Error bounds on the valence population of B in HBSe

HBSe is linear, in the order H–B–Se along z. It has B–H = 1.19 Å and B–Se = 1.74 Å. Ĥ is the Coulomb Hamiltonian of 10 electrons (30 more are frozen) in 9 orbitals: 8σ² 9σ² 10σ² 4π⁴ of Hartree–Fock (RHF) in cc-pVDZ, and the 4 virtual combinations closest to the STO-3G space. Its rounded integrals define a finite-basis problem, not the continuum one. Energies are in mEh, with totals counted from E(RHF) = −2425.086 Eh. The Fock levels are 8σ −921 (73% on Se), 9σ −657 (48% on B), 10σ −493 (69% on Se), 4π −372 (77% on Se), 5π 178 (78% on B), 11σ 380 (49% on B) and 12σ 756 (52% on B). Percentages are uncertified weights of orbitals on atoms and, below, of vectors in excitations i → a of the RHF determinant (only the largest are listed).

ψ is the lowest of 1436 ¹A₁ states (in C₂v), and A is the valence population of B, the number of electrons in its atomic orbitals. Operators are projected on these states. Atomic orbitals are the valence STO-3G functions, projected on the active orbitals and Löwdin-orthogonalized. Enclose ⟨A⟩ in ψ from the means E, a and standard deviations σ, Δ of Ĥ, A in trial states φ: configuration interaction truncated by excitation rank. A sharp floor under the second level may be used. Bounds are rounded outwards. Widths are taken from the printed bounds; other table entries, intermediate steps and diagnostics use unrounded values.

As an exception, ratios quoted in the text come from the printed numbers. Bounds on sin θ are rounded up, and the worst-case cos θ down.

The one-electron matrix of A has the rounded eigenvalues 0 (×5), 1 (×4). Filling the unrounded ones from either end with 5 pairs gives A₋ = 0 ≤ A ≤ A₊ = 8. Shell by shell, RHF gives 2×0.2570 (8σ) + 2×0.4797 (9σ) + 2×0.2509 (10σ) + 4×0.2226 (4π) ≈ 2.87. The determinant's Δ² = 4×0.416² (4π → 5π) + 2×0.344² (9σ → 12σ) + 2×0.342² (9σ → 11σ) + 2×0.310² (8σ → 11σ) + 2×0.309² (10σ → 12σ) + 2×0.190² (10σ → 11σ) + … ≈ 1.30², and its σ² = 327² is 22% 4π² → 5π², 15% 10σ 4π → 5π 11σ and 9.3% 10σ 4π → 5π 12σ. The second ¹A₁ level (90% 4π → 5π), rounded down, is β = 162. A verified Cholesky factorization of Ĥ − β plus a rank-one term proves that only ψ lies below it (this step needs the whole matrix, and is not timed below).

Write ψ = φ cos θ + χ sin θ, with χ ⊥ φ. Any admixture of levels above β adds to the spread of φ's energy, so (Temple, Eckart) tan θ ≤ σ/(β − E), which for CISD is 124.0/(162 + 74.3): at worst, sin θ = 0.465 and cos θ = 0.8853. If B ⪰ 0 has mean b in φ, Cauchy–Schwarz gives ⟨B⟩ ≥ ⟨ψ|B|φ⟩²/b ≥ (b cos θ − Δ sin θ)²/b for a positive bracket (Weinhold). Here a = 3.001 and Δ = 1.089. For B = A the bracket is 3.001×0.8853 − 1.089×0.465 = 2.150, so ⟨A⟩ ≥ 2.150²/3.001 ≈ 1.54. For B = 8 − A the bracket is 4.999×0.8853 − 1.089×0.465 = 3.919, so ⟨A⟩ ≤ 8 − 3.919²/4.999 ≈ 4.93.

The same steps for each trial state, with the milliseconds taken to find it, give:
φ | dimension | ms | E | σ | a | Δ | sin θ ≤ | lower | upper
RHF | 1 | <0.1 | 0.0 | 327 | 2.865 | 1.30 | 0.897 | A₋ | 7.76
CISD | 78 | 0.7 | −74.3 | 124 | 3.001 | 1.09 | 0.465 | 1.54 | 4.93
CISDT | 298 | 5 | −77.4 | 89.2 | 2.966 | 1.07 | 0.350 | 1.95 | 4.26
CISDTQ | 751 | 51 | −80.3 | 36.4 | 2.984 | 1.05 | 0.149 | 2.61 | 3.40
CISDTQ5 | 1163 | 150 | −80.7 | 11.2 | 2.983 | 1.05 | 0.0462 | 2.88 | 3.09
CISDTQ56 | 1380 | 220 | −80.7 | 4.73 | 2.983 | 1.05 | 0.0195 | 2.941 | 3.026

The RHF value, 2.8654, is first excluded by CISDTQ5, and CISDTQ56 proves that correlation in this space raises ⟨A⟩ by 0.075 to 0.161. The width at CISDTQ56 is 72% of 0.118, the distance from RHF's 2.865 to the uncertified true 2.983.

Diagonalization (uncertified) gives E₀ = −80.74 and ⟨A⟩ = 2.9830, and locates the slack. For some of the trial states, the table compares the bound on sin θ that an exact E₀ would allow with the true value, and then shows what the error χ is made of and how much it changes ⟨A⟩:
φ | E − E₀ | Eckart's √((E − E₀)/(β − E₀)) | true sin θ | χ | unsigned cosine of χ and (A − a)φ | linear term, sin 2θ ⟨χ, Aφ⟩ | ⟨A⟩ − a
CISD | 6.4 | 0.17 | 0.061 | 42% triples | 0.16 | −0.022 | −0.018
CISDT | 3.3 | 0.12 | 0.042 | 79% quadruples | 0.19 | 0.017 | 0.017
CISDTQ | 0.40 | 0.041 | 0.012 | 82% 5-fold excitations | 0.065 | −0.0017 | −0.0015
CISDTQ5 | 0.033 | 0.012 | 0.0030 | 85% 6-fold excitations | 0.045 | 0.00029 | 0.00029
CISDTQ56 | 0.0047 | 0.0044 | 0.0010 | 95% 7-fold excitations | 0.0038 | −8.1×10⁻⁶ | −6.7×10⁻⁶

At CISDT, the bound on sin θ is 8.3 times the truth: it allows for an error only 243 above E₀, while the root-mean-square excitation is 2140. For CISDT, (A − a)φ is 89% singles and χ mainly quadruples, and taking the two as parallel overstates the linear term 5.3-fold.

With CISDTQ56's sin θ ≤ 0.0195, the same quantity at some other places is bounded too:
place | range | RHF | a | Δ | lower | upper
H | [0, 2] | 0.994 | 0.998 | 0.641 | 0.972 | 1.024
Se | [0, 8] | 6.14 | 6.019 | 0.869 | 5.983 | 6.054

This proves the order H < B < Se.

Varying B–Se, with new orbitals, CISDTQ56 gives:
B–Se | β − E | σ | sin θ ≤ | range | a | Δ | lower | upper
1.50 Å | 319 | 3.54 | 0.0112 | [0, 8] | 3.153 | 1.10 | 3.128 | 3.179
1.74 Å | 243 | 4.73 | 0.0195 | [0, 8] | 2.983 | 1.05 | 2.941 | 3.026
2.00 Å | 179 | 5.41 | 0.0302 | [0, 8] | 2.88 | 0.988 | 2.81 | 2.95
2.30 Å | 125 | 4.89 | 0.0392 | [0, 8] | 2.81 | 0.922 | 2.73 | 2.90
2.80 Å | 64 | 1.29 | 0.0204 | [0, 8] | 2.798 | 0.811 | 2.764 | 2.834